Frustrating spins 1/2 and 5/2 on a triangle with a dangling site on each vertex

Sites 1, 2, 3 have spin s = 1/2; sites 4, 5, 6 have spin s = 5/2. H = Σ J Sᵢ·Sⱼ over 6 bonds:
J = 1 on 1–2, 1–3, 1–4, 2–5, 3–6
J = x on 2–3
As x rises from 0, bound the first point x* at which the ground state's total spin changes.

Bounds are rounded outwards (lower ones down, upper ones up), and the intercepts and slopes of the states' lines are rounded up. Percentages come from the printed bounds.

Write H = A + xB. For x ≤ 0, Lieb–Mattis applies to the sublattices {1,5,6} and {2,3,4}, of spins 1/2 + 2×5/2 = 11/2 and 2×1/2 + 5/2 = 7/2, so S = 2. Let E be the lowest energy with S = 2, and F that of the other 9 sectors. Certified diagonalization (<0.1 s) gives, at x = 0:
S | multiplets | energy ≥ | slope ⟨B⟩ ≤
0 | 8 | −5.495 | −0.035
1 | 24 | −5.556 | 0.045
2 | 37 | −5.619 | 0.141
3 | 41 | −5.549 | 0.137
4 | 36 | −5.449 | 0.130
5 | 28 | −5.313 | 0.120
The 4 sectors left out have energy ≥ −5.126.

Split B into solvable pieces:
  S₂·S₃ ≥ −(1/2)×(1/2 + 1) = −0.75
So B ≥ −0.75. By Weyl, F ≥ −5.556 − 0.75x while E's state at x = 0 gives E ≤ −5.618 + 0.141x, so x* ≥ 0.062/0.891 ≥ 0.0695.

E and F are concave, so they lie above their chords and below their states' lines ⟨A⟩ + x⟨B⟩. The spin holds while one of E's lines is under F's chords, and has changed once one of F's lines is under E's chords. A coarse scan first finds the spin changed at x = 1, so start there.
x = 1: E ≥ −5.513 with line −5.346 − 0.165x, and F ≥ −5.577 (S = 0) with line −5.444 − 0.131x.
  −5.618 + 0.141x minus F's chord is −0.062 at 0 and 0.1 at 1, so x* ≥ 1×0.062/0.162 ≥ 0.38.
  −5.444 − 0.131x minus E's chord is 0.175 at 0 and −0.062 at 1, so x* ≤ 1×0.175/0.237 ≤ 0.74.
x = 0.5: E ≥ −5.555 with line −5.61 + 0.112x, and F ≥ −5.544 (S = 1) with line −5.544 + 0.003x.
  [0, 0.5] is safe: at worst, at 0.5, −5.554 < −5.544.
  −5.61 + 0.112x minus F's chord is −0.01 at 0.5 and 0.079 at 1, so x* ≥ 0.5 + 0.5×0.01/0.089 ≥ 0.556.
  −5.544 + 0.003x minus E's chord is 0.0125 at 0.5 and −0.028 at 1, so x* ≤ 0.5 + 0.5×0.0125/0.0405 ≤ 0.655.
x = 0.7: E ≥ −5.534 with line −5.602 + 0.098x, and F ≥ −5.545 (S = 1) with line −5.533 − 0.016x.
  −5.602 + 0.098x minus F's chord is −0.009 at 0.5 and 0.0116 at 0.7, so x* ≥ 0.5 + 0.2×0.009/0.0206 ≥ 0.587.
  −5.533 − 0.016x minus E's chord is 0.014 at 0.5 and −0.0102 at 0.7, so x* ≤ 0.5 + 0.2×0.014/0.0242 ≤ 0.616.
x = 0.6: E ≥ −5.5438 with line −5.6068 + 0.1052x, and F ≥ −5.5436 (S = 1) with line −5.5395 − 0.0066x.
  [0.5, 0.6] is safe: at worst, at 0.6, −5.54368 < −5.54360.
  −5.6068 + 0.1052x minus F's chord is −0.00008 at 0.6 and 0.01184 at 0.7, so x* ≥ 0.6 + 0.1×0.00008/0.01192 ≥ 0.6006.
  −5.5395 − 0.0066x minus E's chord is 0.00034 at 0.6 and −0.01012 at 0.7, so x* ≤ 0.6 + 0.1×0.00034/0.01046 ≤ 0.6033.
x = 0.605: E ≥ −5.5433 with line −5.6066 + 0.1049x, and F ≥ −5.5436 (S = 1) with line −5.5392 − 0.0071x.
  −5.6068 + 0.1052x minus F's chord is −0.00008 at 0.6 and 0.000446 at 0.605, so x* ≥ 0.6 + 0.005×0.00008/0.000526 ≥ 0.6007.
  −5.5392 − 0.0071x minus E's chord is 0.00034 at 0.6 and −0.0001955 at 0.605, so x* ≤ 0.6 + 0.005×0.00034/0.0005355 ≤ 0.6032.
x = 0.602: E ≥ −5.5436 with line −5.6067 + 0.1051x, and F ≥ −5.5436 (S = 1) with line −5.5394 − 0.0068x.
  −5.5394 − 0.0068x minus E's chord is 0.0001064 at 0.602 and −0.000214 at 0.605, so x* ≤ 0.602 + 0.003×0.0001064/0.0003204 ≤ 0.6030.

So 0.6007 ≤ x* ≤ 0.6030. The width is 0.38% of the lower end, and Weyl's bound reached 12% of that end. To first order in x, S = 1 would cross at (−5.556 + 5.619)/(0.141 − 0.045) ≈ 0.656. Classical spins start to cant near 0.500. Further diagonalization finds a ground state with S = 1 at x = 0.605; S = 0 at x = 1; S = 1 at x = 1.5 and 2; S = 2 at x = 3, 5 and 10.